The C2–C4 spin correlation in NH₂CHCHCHCHCHO from density matrices under an energy cap

C₅H₇NO is the planar all-trans zigzag NH₂–CH–CH–CH–CH–CH–O, numbered 1 to 7 in that order. Its chain bonds lie in the yz plane at ±30° to +y, with the even atoms towards +z, and all its angles are 120°. It has N1–C2 = 1.36, C2–C3 = 1.37, C3–C4 = 1.44, C4–C5 = 1.37, C5–C6 = 1.46, C6–O7 = 1.22, N–H = 1.01 and C–H = 1.09 Å. Ĥ is the Coulomb Hamiltonian of 8 π electrons (44 more are frozen) in 7 orbitals: π₁² π₂² π₃² π₄² of Hartree–Fock (RHF) in cc-pVDZ, and the 3 virtual π combinations closest to the STO-3G space. Its rounded integrals define a finite-basis problem, not the continuum one. Energies are in mEh, with totals counted from E(RHF) = −322.706 Eh. The Fock levels are π₁ −530 (49% on N1), π₂ −507 (46% on O7), π₃ −411 (32% on C4), π₄ −279, π₅ 169 (28% on C4), π₆ 308 (29% on C6) and π₇ 408 (27% each on C4 and C5). Percentages are uncertified weights of orbitals on atoms and, below, of vectors in excitations i → a of the RHF determinant (only the largest are listed).

ψ is the lowest of 490 ¹A′ states (in Cs), and A is the C2–C4 spin correlation, the scalar product of the π spins on the two atoms. Operators are projected on these states. Atomic orbitals are the valence STO-3G functions, projected on the active orbitals and Löwdin-orthogonalized. Enclose ⟨A⟩ in ψ by semidefinite programs over the 665 elements of the one- and two-electron density matrices, given the electron number N, the spin S and an upper bound U on the energy. Bounds are rounded outwards. Widths are taken from the printed bounds; other table entries, intermediate steps and diagnostics use unrounded values.

On the ¹A′ states, verified factorizations give A₋ = −0.75 ≤ A ≤ A₊ = 0.25. Every state has ⟨O†O⟩ ≥ 0 for O ~ aa (D), a†a† (Q) and a†a (G), and ⟨O†O + OO†⟩ ≥ 0 for aaa (T1). For O ~ a†a that keep its spin and spatial symmetry, the eigenstate ψ also obeys 21 Brillouin equations ⟨[Ĥ, O]⟩ = 0 (B) and, being the lowest, stability, ⟨[O†, [Ĥ, O]]⟩ ≥ 0 (St). So ⟨A⟩ lies between the extremes of A over all density matrices that pass these tests and have ⟨Ĥ⟩ ≤ U; no gap is needed. With U = −71.07, from full CI, verified dual solutions give these intervals, whose widths are in units of 0.0303, the distance from RHF's −0.0027 to the uncertified true 0.0276:
conditions | largest block | seconds | energy ≥ | ⟨A⟩ | width
D and occupations ≤ 2 | 28 | 1.5 | −2971 | [−3.76, 2.26] | 200
DQ | 28 | 2.1 | −408 | [−1.51, 0.64] | 71
DQG | 49 | 4.3 | −76.7 | [−0.04, 0.08] | 4.0
DQG + B | 49 | 4.7 | −76.7 | [−0.04, 0.08] | 4.0
DQG + T1 | 112 | 12 | −71.97 | [0.006, 0.049] | 1.4
DQG + T1 + B | 112 | 12 | −71.97 | [0.007, 0.048] | 1.4

B removes under 3% of the DQG width. It cannot raise the energy bound, since the relaxed set is closed under orbital rotations. T1 takes the distance from that bound to U from 5.63 to 0.9, for which a square-root law predicts a width of 0.12×√(0.9/5.63) ≈ 0.048; it is 0.043. Keeping occupations between 0 and 2, DQG + B gives [−0.07, 0.09] without D, [−0.09, 0.11] without Q and [−1.46, 0.63] without G.

On states of this N and S, with the squares O†O sorted by O's spin, the DQG certificates read, with rounded multipliers, A + 0.04 ⪰ 0.00654(U − Ĥ) + squares, whose mean in ψ includes 36% from triplet G, 34% from singlet G and 14% from singlet Q; and 0.08 − A ⪰ 0.00340(U − Ĥ) + squares, whose mean in ψ includes 40% from singlet G, 24% from triplet G and 17% from singlet Q. DQG's extreme one-electron density matrices (uncertified) differ most in:
element | at the minimum | in ψ | at the maximum
π₄ | 1.931 | 1.925 | 1.881
π₅ | 0.096 | 0.095 | 0.146
π₃–π₅ | 0.005 | 0.026 | 0.053
π₄–π₆ | −0.008 | 0.001 | 0.038
The minimum has |⟨[Ĥ, O]⟩| = 9.3 for the rotation of π₃ into π₆, and a violated doublet T1 condition, led by a(π₄) a(π₄) a(π₆). The maximum has |⟨[Ĥ, O]⟩| = 15 for the rotation of π₄ into π₅, and a violated doublet T1 condition, led by a(π₄) a(π₄) a(π₆).

Looser caps give these intervals, beside the extremes over genuine states under the same cap:
cap U | all ¹A′ states (uncertified) | DQG | DQG + B | DQG + B + St
none | – | [A₋, A₊] | [A₋, A₊] | [A₋, A₊]
0 (RHF) | [−0.23, 0.16] | [−0.27, 0.17] | [−0.26, 0.16] | [−0.26, 0.16]
−66.7 (CISD) | [−0.022, 0.068] | [−0.07, 0.09] | [−0.06, 0.09] | [−0.06, 0.09]
−71.07 (full CI) | [0.0257, 0.0296] | [−0.04, 0.08] | [−0.04, 0.08] | [−0.04, 0.08]

The RHF value, −0.0027, is first excluded by DQG + T1, and DQG + T1 + B proves that correlation in this space raises ⟨A⟩ by 0.009 to 0.051. ⟨A⟩ is positive, as DQG + T1 is the first to prove; RHF has it wrong.